Random isotopes in a harmonic striped square lattice: the zero-point energy

Atoms of mass 1 on the infinite striped square lattice (rows of A sites alternate with rows of B sites) have one displacement x each. An A site (1/2 of all) has 2 AA bonds and 2 AB bonds, and a B site has 2 AB bonds and 2 BB bonds. A bond costs ½K(x_i − x_j)², with K = 1 (AA), 2 (AB) and 2 (BB), and each site has a tether 2x². Independently, with probability 1/5, each B atom has its mass multiplied by 2.
Bound the quantum ground-state energy per atom, e, with ħ = 1.

Bounds and ranges, including those in percent, are rounded outwards (lower ends down, upper ends up). Gaps and other percentages come from the printed bounds.

Let ξ = 1 or 1/2 be the factor on a B atom's inverse mass, so that ξ_k = ⟨ξᵏ⟩ = 0.9, 0.85, 0.825, 13/16. With D the force-constant matrix in mass-weighted coordinates, e = ½ tr √D per atom. This is 1.632989 to 1.632990 if every ξ = 1, and 1.383722 to 1.383723 if every ξ = 1/2. It is jointly concave in the ξ's and, as a trace norm, jointly convex in their square roots. By Jensen's inequality, the uniform crystal with ξ = 0.9 gives e ≤ 1.58926, and that with ξ = 0.8862 ≤ ⟨√ξ⟩² gives e ≥ 1.58303. With Φ the force constants, D has the spectrum of D′ = √Φ M⁻¹ √Φ, which is linear in the ξ's. Raising one ξ lowers D′^(−1/2), and with it the slope of e in any other, so e is also concave in the probability. Two pure domains thus give e ≥ 4/5 × 1.632989 + 1/5 × 1.383722 ≥ 1.58313.

At most μ₀ = 1 mode per atom can have ω > 0. The moments μ_k = tr Dᵏ per atom are sums over closed walks on the atoms. Staying has the weight 10/m on A and 12/m on B, and stepping along a bond −K/m. Using one B atom j times brings a factor ξ_j:
μ₁ = 5 + 6ξ₁ = 10.4
μ₂ = 51 + 8ξ₁ + 72ξ₂ + 4ξ₁² = 122.64
μ₃ = 530 + 120ξ₁ + 144ξ₂ + 864ξ₃ + 144ξ₁ξ₂ = 1583.36
μ₄ = 5603 + 1632ξ₁ + 1984ξ₂ + 96ξ₁² + 2304ξ₃ + 128ξ₁ξ₂ + 10368ξ₄ + 2304ξ₁ξ₃ + 1168ξ₂² + 32ξ₁²ξ₂ = 21835.312

Now 2e sums ω over the modes, and μ_k sums ω²ᵏ. By Hölder's inequality, e ≤ ½√(μ₀μ₁) ≤ 1.6125 and e ≥ ½√(μ₁³/μ₂) ≥ 1.5142. Polynomials that are nonnegative for ω ≥ 0 and have no odd power beyond ω, summed over the modes, do better:
(ω − 3)²(ω − 4)²(ω² + 14ω + 61) = ω⁶ − 62ω⁴ + 2245ω² − 8232ω + 8784 ≥ 0, so 16464e ≤ 8784μ₀ + 2245μ₁ − 62μ₂ + μ₃, or e ≤ 1.5860.
ω(ω − 3)²(ω − 4)²(61ω³ + 854ω² + 4309ω + 8232) = 61ω⁸ − 3194ω⁶ + 64621ω⁴ − 762480ω² + 1185408ω ≥ 0, so 2370816e ≥ 762480μ₁ − 64621μ₂ + 3194μ₃ − 61μ₄, or e ≥ 1.5732.

Such polynomials with n double roots need the moments up to μ_2n, and the best roots are Gauss nodes. The moments are exact, from an expansion in the fluctuations of ξ with the listed number of terms.
n | μ_2n/μ_(2n−1) | terms | e ≥ | e ≤ | gap/upper bound | seconds from n − 1 to n
2 | 13.8 | 323 | 1.5745 | 1.5850 | 0.66% | 0.004
3 | 15.0 | 1252 | 1.58198 | 1.58334 | 0.086% | 0.007
4 | 15.8 | 4346 | 1.583012 | 1.583207 | 0.012% | 0.01
5 | 16.3 | 14317 | 1.583164 | 1.583194 | 0.0019% | 0.04
6 | 16.6 | 45907 | 1.583187 | 1.583192 | 0.00032% | 0.1
In all, 1.583187 ≤ e ≤ 1.583192.

The random mixture lies 0.003% to 0.004% above two pure domains, so zero-point motion strictly favours demixing. At other probabilities, with n = 8:
probability | μ₁ | μ₂ | e ≥ | e ≤ | excess over domains
0.1 | 10.7 | 128.81 | 1.608093 | 1.608094 | 0.001% to 0.002%
0.25 | 10.25 | 119.5625 | 1.570737 | 1.570738 | 0.004% to 0.005%
0.5 | 9.5 | 104.25 | 1.508442 | 1.508443 | 0.005% to 0.006%
0.75 | 8.75 | 89.0625 | 1.446103 | 1.446105 | 0.004% to 0.005%
0.9 | 8.3 | 80.01 | 1.408680 | 1.408681 | 0.002% to 0.003%